44 particles with the Coulomb repulsion 1/r in a periodic 2D cell

44 identical classical particles lie in a periodic cell of area 44, which is a rhombus with cos γ = 1/4. They and their images interact by v(r) = 1/r, in a uniform neutralizing background. Enclose e₀, the least value of the energy per particle e.

Bounds, including those on the frustration, are rounded outwards (lower ones down, upper ones up) after allowing for numerical error, which can move even a round value. Gaps come from the printed bounds.

The edges are 6.741, 6.741, and the wave exp(2πik·x) with indices (n₁ n₂) has k² = q/85.206, where q = 2n₁² + 2n₂² − n₁n₂. Take Ewald's split v = s + w with s = erfc(√π r)/r, and let a hat denote the Fourier transform. Then e = b + ½ Σ s(r) + ½ Σ m ŵ(k). The first sum is over a particle's partners and images, averaged over particles, and the second over k ≠ 0, with m = |Σ exp(2πik·x)|²/1936. The constant is b = [−ŝ(0) − w(0)]/2 = −2. Both sums are nonnegative, so e₀ ≥ −2.0001.

A Bravais lattice fits if its reciprocal basis has integer indices with determinant ±44. The best found are:
basis | q | first three r (partners) | ½ Σ s | ½ Σ m ŵ | e, at most
(6 −2) (1 7) | 92, 93 | 1.039 (2), 1.045 (2), 1.152 (2) | 0.02069 | 0.02069 | −1.95862
(3 −5) (7 3) | 83, 95 | 0.987 (2), 1.056 (2), 1.226 (2) | 0.022994 | 0.022994 | −1.95401
(6 4) (5 −4) | 80, 102 | 0.969 (2), 1.094 (2), 1.197 (2) | 0.0234805 | 0.0234805 | −1.95303
(4 −4) (5 6) | 80, 92 | 0.969 (2), 1.039 (2), 1.336 (2) | 0.025205 | 0.025205 | −1.9495
None of 304 numerical descents beats the first.

Following Delsarte and Yudin, move a function g(x) = Σ g_k cos(2πk·x)/44 from the first sum to the second. Both stay nonnegative if g lies below s summed over images and g_k ≥ −ŵ(k), and the bound rises by [g₀ − g(0)]/2. Linear programs find g, and Taylor bounds on boxes prove the inequality. Gaps are relative to the 0.0414 between b and the upper bound. Unused waves have g_k = 0, so their ½ Σ m ŵ is dropped, which is listed for the best trial on the same scale. The relaxed (dual) optimum can give an unused wave an impossible m ≤ −0.002, and the first with k² < 5.5 is named.
q up to | waves | lower bound | gap | dropped | violated | seconds
27 | 42 | −1.9970 | 93% | 50% | m(4 1) = −0.62 | 0.09
57 | 94 | −1.9838 | 61% | 50% | m(4 −3) = −0.30 | 0.2
95 | 158 | −1.9794 | 50% | 8.2% | m(7 5) = −0.052 | 0.7
188 | 306 | −1.96065 | 4.9% | under 0.1% | m(8 −4) = −0.15 | 0.6
282 | 464 | −1.96017 | 3.7% | under 0.1% | m(11 −3) = −0.089 | 1.6
428 | 700 | −1.96014 | 3.7% | under 0.1% | m(15 6) = −0.082 | 3.1
So −1.96014 ≤ e₀ ≤ −1.95862.

Some waves of the best certificate, with m averaged over those related by symmetry (uncertified; 0 means zero within the solvers' tolerance):
indices | number | q | k | ŵ | ŵ + g_k | m, relaxed | m, trial
(1 0) | 4 | 2 | 0.153 | 4.58 | 4.62 | 0 | 0
(1 1) | 2 | 3 | 0.188 | 3.40 | 3.44 | 0 | 0
(1 −1) | 2 | 5 | 0.242 | 2.24 | 2.28 | 0 | 0
(5 5) | 2 | 75 | 0.938 | 0.0199 | 0.00524 | 0 | 0
(4 −4) | 2 | 80 | 0.969 | 0.0156 | 0.0025 | 0 | 0
(6 −1) | 4 | 80 | 0.969 | 0.0156 | 0.0025 | 0 | 0
(6 4) | 4 | 80 | 0.969 | 0.0156 | 0.0028 | 0 | 0
(5 −3) | 4 | 83 | 0.987 | 0.0135 | 0.0013 | 0 | 0
(6 −2) | 4 | 92 | 1.039 | 0.00885 | 0 | 0.12 | 0.50
(6 5) | 4 | 92 | 1.039 | 0.00885 | 0 | 0.090 | 0
(7 2) | 4 | 92 | 1.039 | 0.00885 | 0 | 0.094 | 0
(7 1) | 4 | 93 | 1.045 | 0.00845 | 0 | 0.064 | 0.50
(7 3) | 4 | 95 | 1.056 | 0.00770 | 0 | 0.17 | 0
(7 0) | 4 | 98 | 1.072 | 0.00670 | 0 | 0.28 | 0
(5 −4) | 4 | 102 | 1.094 | 0.00557 | 0 | 0.25 | 0
(7 4) | 4 | 102 | 1.094 | 0.00557 | 0 | 0.24 | 0
(7 −1) | 4 | 107 | 1.121 | 0.00444 | 0 | 0.092 | 0
(6 −3) | 4 | 108 | 1.126 | 0.00424 | 0 | 0.047 | 0
(6 6) | 2 | 108 | 1.126 | 0.00424 | 0 | 0.14 | 0
(7 5) | 4 | 113 | 1.152 | 0.00338 | 0.00019 | 0 | 0.50
(9 −5) | 4 | 257 | 1.737 | 7.72×10⁻⁶ | 0.00021 | 0 | 0.50
Over all waves, and from unrounded values, the trial's ½ Σ (ŵ + g_k) m is 28% of the gap, with 14% from (9 −5), and its pairs' s − g is the rest.

The infinite triangular crystal has e = −1.960516. This cell provably frustrates it, by between 0.00037 and 0.0019 per particle.